Ground-state bootstrap of an anharmonic well in a magnetic field

A spinless particle of unit mass and charge moves in ℝ², with ħ = 1, in a uniform field B = 2 across the plane. H = ½(p − A)² + V, with A = ½B(−y, x) and
  V = x² + 0.5y² + 0.5y⁴ + 0.5x²y².
Bound the ground energy E₀ on both sides.

Bounds, including those on trial energies, are rounded outwards (lower ones down, upper ones up). Widths, growth factors and percentages come from the printed numbers, and keep two significant digits.

Expanded,
  H = 0.5p_x² + 0.5p_y² − xp_y + yp_x + 0.5x²y² + 0.5y⁴ + 1.5x² + y².
Means are averaged over the symmetries (x, y) → (−x, −y); y → −y with complex conjugation. The equations of motion are
  i[H, x] = p_x + y
  i[H, y] = p_y − x
  i[H, p_x] = p_y − xy² − 3x
  i[H, p_y] = −p_x − x²y − 2y³ − 2y
and stationarity gives
  O = xy: ⟨xp_y⟩ + ⟨yp_x⟩ − ⟨x²⟩ + ⟨y²⟩ = 0
  O = xp_x: ⟨p_x²⟩ + ⟨xp_y⟩ + ⟨yp_x⟩ − ⟨x²y²⟩ − 3⟨x²⟩ = 0
  O = yp_y: ⟨p_y²⟩ − ⟨xp_y⟩ − ⟨yp_x⟩ − ⟨x²y²⟩ − 2⟨y⁴⟩ − 2⟨y²⟩ = 0
No operator lowers the ground energy, so ⟨O†[H, O]⟩ ≥ 0:
  O = x − iy: −⟨xp_y⟩ + ⟨yp_x⟩ + ⟨x²⟩ + ⟨y²⟩ + 1 ≥ 0
  O = p_x + ip_y: −⟨p_x²⟩ − ⟨p_y²⟩ − ⟨x²yp_x⟩ + ⟨xy²p_y⟩ − 2⟨y³p_x⟩ + 3⟨xp_y⟩ − 2⟨yp_x⟩ + 0.5⟨x²⟩ + 3.5⟨y²⟩ + 2.5 ≥ 0
  O = p_x − ip_y: ⟨p_x²⟩ + ⟨p_y²⟩ + ⟨x²yp_x⟩ − ⟨xy²p_y⟩ + 2⟨y³p_x⟩ − 3⟨xp_y⟩ + 2⟨yp_x⟩ + 0.5⟨x²⟩ + 3.5⟨y²⟩ + 2.5 ≥ 0
  O = p_x − ix: −⟨p_x²⟩ + ⟨xp_y⟩ − ⟨yp_x⟩ − ⟨x²y²⟩ − 3⟨x²⟩ + 0.5⟨y²⟩ + 2 ≥ 0
  O = p_y − iy: −⟨p_y²⟩ + ⟨xp_y⟩ − ⟨yp_x⟩ − ⟨x²y²⟩ − 2⟨y⁴⟩ + 0.5⟨x²⟩ + ⟨y²⟩ + 1.5 ≥ 0
Products of x and p are Weyl-ordered.

The lowest Landau level and V ≥ 0 give E₀ ≥ 1. With mixed moments, H equals 1.62 + 0.5x²y² + Σ v†Gv, where the positive pivots of G's Gaussian elimination show that it is a sum of squares:
  v = (y², 1), G = [0.5, −0.1575; −0.1575, 0.0548], pivots ≈ 0.50, 0.0052
    v†Gv = 0.5y⁴ − 0.315y² + 0.0548
  v = (p_y, ip_x, iy, x), G = [0.5, −0.2983, −0.8098, −0.5; −0.2983, 0.5, 0.5, 0.865; −0.8098, 0.5, 1.315, 0.8396; −0.5, 0.865, 0.8396, 1.5], pivots ≈ 0.50, 0.32, 0.0026, 0.0027
    v†Gv = 0.5p_x² + 0.5p_y² − xp_y + yp_x + 1.5x² + 1.315y² − 1.6748
So E₀ ≥ 1.62.

By themselves, squares O†O with O above weight 2 add nothing, since their leading terms can't cancel. They count in the rows that impose both ⟨O†O⟩ ≥ 0 and ⟨O†[H, O]⟩ ≥ 0. The weights are 1 for x and y and 2 for each momentum. The table has the least and greatest ⟨H⟩ that the constraints allow, for all O up to a weight, from exactly checked semidefinite duals. The width between them is relative to E₀ − min V ≈ 1.74.

constraints | free moments | lower | upper | width | seconds
squares only | 9 | 1.62 | none | — | 0.06
both, weight 2 | 7 | 1.62 | 1.96 | 0.20 | 0.09
both, weight 3 | 15 | 1.74071 | 1.7427 | 0.0011 | 0.1
both, weight 4 | 24 | 1.74100323 | 1.7410064 | 1.8×10⁻⁶ | 0.3
both, weight 5 | 39 | 1.74100385 | 1.74100386 | 5.7×10⁻⁹ | 1

A trial state with 46 oscillator states a mode gives E₀ ≤ 1.74100386. With constraints left out at weight 3, each bound's distance from the opposite end of the best interval, [1.74100385, 1.74100386], grows by the factor in brackets:

restriction | lower | upper
momenta appear in no product | 1.7383 (×9.2) | 1.87 (×76)
no O above weight 2 mixes variables | 1.729 (×41) | 1.760 (×11)
⟨O†[H, O]⟩ ≥ 0 only to weight 2, stationarity kept | 1.62 (×410) | 1.96 (×130)
⟨O†O⟩ only to weight 2 | 1.675 (×220) | 1.91 (×100)

With ⟨H⟩ at most the trial state's energy, the constraints bound other means, beside uncertified values.

mean of | certified at weight 3 | an optimum with squares only
L = xp_y − yp_x | [0.00127, 0.00170] | 0.0016
x² + y² | [0.53765, 0.53838] | 0.60
x² − y² | [0.0246, 0.0258] | −0.031
(x² + y²)² | [0.5645, 0.5670] | not fixed

The trial states (x + iy)ᵐ exp(−(x² + y²)/4v) have energies
  m = 0: 0.25/v + 2.5v + 2v² ≤ 1.747 at v = 0.27
  m = 1: 0.5/v − 1 + 5v + 6v² ≤ 2.625 at v = 0.25
At B = 0, weight 3 and a trial state put the ground energy in [1.45250, 1.45309], so the diamagnetic shift is in [0.287913, 0.288504]. Keeping the zero-field state adds B²⟨x² + y²⟩/8 ≈ 0.3118, which is 8.1% above the shift's upper bound. In other fields, at weight 3:

B | E₀ | ⟨xp_y − yp_x⟩
1 | [1.5286, 1.5339] | [0.0009, 0.0032]
3 | [2.05241, 2.05311] | [0.0007, 0.0016]
4 | [2.42874, 2.42900] | [0.0002, 0.0006]